Closed-form bounds for a C₁₁H₁₁ radical with one square in the Hubbard model

The molecule is C₁₁H₁₁, with the SMILES [CH2]C(C(=C)C=C)=C1C=CC1=C. Its 11 carbons, numbered in that order, have one π orbital each, and the 11 bonds are 1–2–3–4, 5–6, 7–8–9–10–11, 2–7, 3–5 and 7–10. The Hamiltonian is H = −t Σ hᵢⱼ + U Σ nᵢ↑nᵢ↓, where hᵢⱼ = Σσ (c†ᵢσ cⱼσ + h.c.) hops along a bond. Here t = 1 and U = 8, so energies are in units of t.

We bracket E₀, the lowest energy of this finite lattice model with 11 π electrons, from the bond graph and its spectrum. Working figures are rounded, while bounds come from interval arithmetic.

Bounds are rounded outwards (lower ones down, upper ones up), and working figures to the nearest. Gaps and percentages come from the printed bounds, and a percentage after “at least” is rounded down.

The graph is bipartite, with the six atoms 1, 3, 6, 7, 9 and 11 on one sublattice and five on the other, so by Lieb's theorem the ground state has spin 1/2. Its adjacency matrix A has one zero eigenvalue, and the others are ±x, where y = x² solves y⁵ − 11y⁴ + 38y³ − 47y² + 21y − 3 = 0. So x = 2.3636, 1.8624, 1.1044, 0.6556 and 0.5434. Dropping the repulsion gives E₀ ≥ −2Σx ≥ −13.059.

Langer and Mattis's bound splits H − 22 by spin, into two copies of Tσ + 2Σsᵢ(nᵢσ − ½), where Tσ is one spin's hopping and sᵢ = 2nᵢ,−σ − 1 = ±1 is conserved. With s the diagonal matrix of those signs, each is at least −½tr√(A² + 4 − 2(As + sA)). Changing sign on one sublattice reverses only the last term, so by concavity it can be dropped:
E₀ ≥ 22 − tr√(A² + 4) ≈ 22 − 2(3.0962 + 2.7329 + 2.2847 + 2.1047 + 2.0725) − 2 = −4.5820, and the certified bound is E₀ ≥ −4.582.

Counting closed walks avoids the eigenvalues. From tr A² = 22, Jensen's inequality gives E₀ ≥ 22 − 11√(2 + 4) ≥ −4.945. The graph has 11 bonds, 15 two-bond paths, 19 three-bond paths, four three-armed stars, one 4-cycle and two tailed 4-cycles, so tr A⁴ = 2×11 + 4×15 + 8×1 = 90 and tr A⁶ = 2×11 + 12×15 + 6×19 + 12×4 + 48×1 + 12×2 = 436. The Gauss rule with these moments of y = x² has nodes at the roots of 253y² − 1408y + 746, 0.593 and 4.972, with weights 7.466 and 3.534. It can only overestimate √(y + 4), whose fourth derivative is negative, so E₀ ≥ −4.587, which recovers 99% of the 0.363 that Jensen lost.

For upper bounds, let the two spins fill the negative levels of −A with opposite staggered potentials ±Δ. At Δ = 3.8, with ω = √(x² + Δ²), each eigenvalue ±x contributes −x²/ω to the hopping energy and Δ/ω to the total staggered moment.

x | eigenvalues | ω | x²/ω | Δ/ω
2.3636 | 2 | 4.4751 | 1.2484 | 0.8491
1.8624 | 2 | 4.2318 | 0.8196 | 0.8980
1.1044 | 2 | 3.9572 | 0.3082 | 0.9603
0.6556 | 2 | 3.8561 | 0.1115 | 0.9855
0.5434 | 2 | 3.8387 | 0.0769 | 0.9899
0.0000 | 1 | 3.8000 | 0.0000 | 1.0000

The hopping energy is −5.1292, and the moment per atom is m = 0.94233. Each atom's double occupancy is (1 − mᵢ²)/4, and uneven moments only lower the total, so this spin-density wave's repulsion is at most 22(1 − m²) ≈ 2.4643, and E₀ ≤ −2.664. A self-consistent unrestricted determinant reaches −2.677, with |n↑ − n↓| = 0.97 (1, 4, 6, 11), 0.94 (5, 8, 9) and 0.91 (2, 3, 7, 10) on the atoms in brackets.

A product of singlets puts the two-electron ground state on 2–7, 3–4, 5–6, 8–9 and 10–11 (4 − √20 = −0.4721 each), and leaves one electron on atom 1. The other six bonds average to zero, so E₀ ≤ −2.360.

With the unrestricted determinant, −4.582 ≤ E₀ ≤ −2.677, a gap of 71% of that state's binding energy from separate atoms. A Lanczos vector over 213,444 determinants reaches −3.508, so at least 43% of that gap is on the upper side. The ground state is also a trial state at any other U′, with energy E₀ + (U′ − 8)D, where D = Σ⟨nᵢ↑nᵢ↓⟩. Langer and Mattis's bound is −7.009 at U′ = 4 and −2.334 at U′ = 18, so (−2.334 + 3.508)/10 ≤ D ≤ (−3.508 + 7.009)/4. The mean double occupancy D/11 therefore lies between 0.010 and 0.080.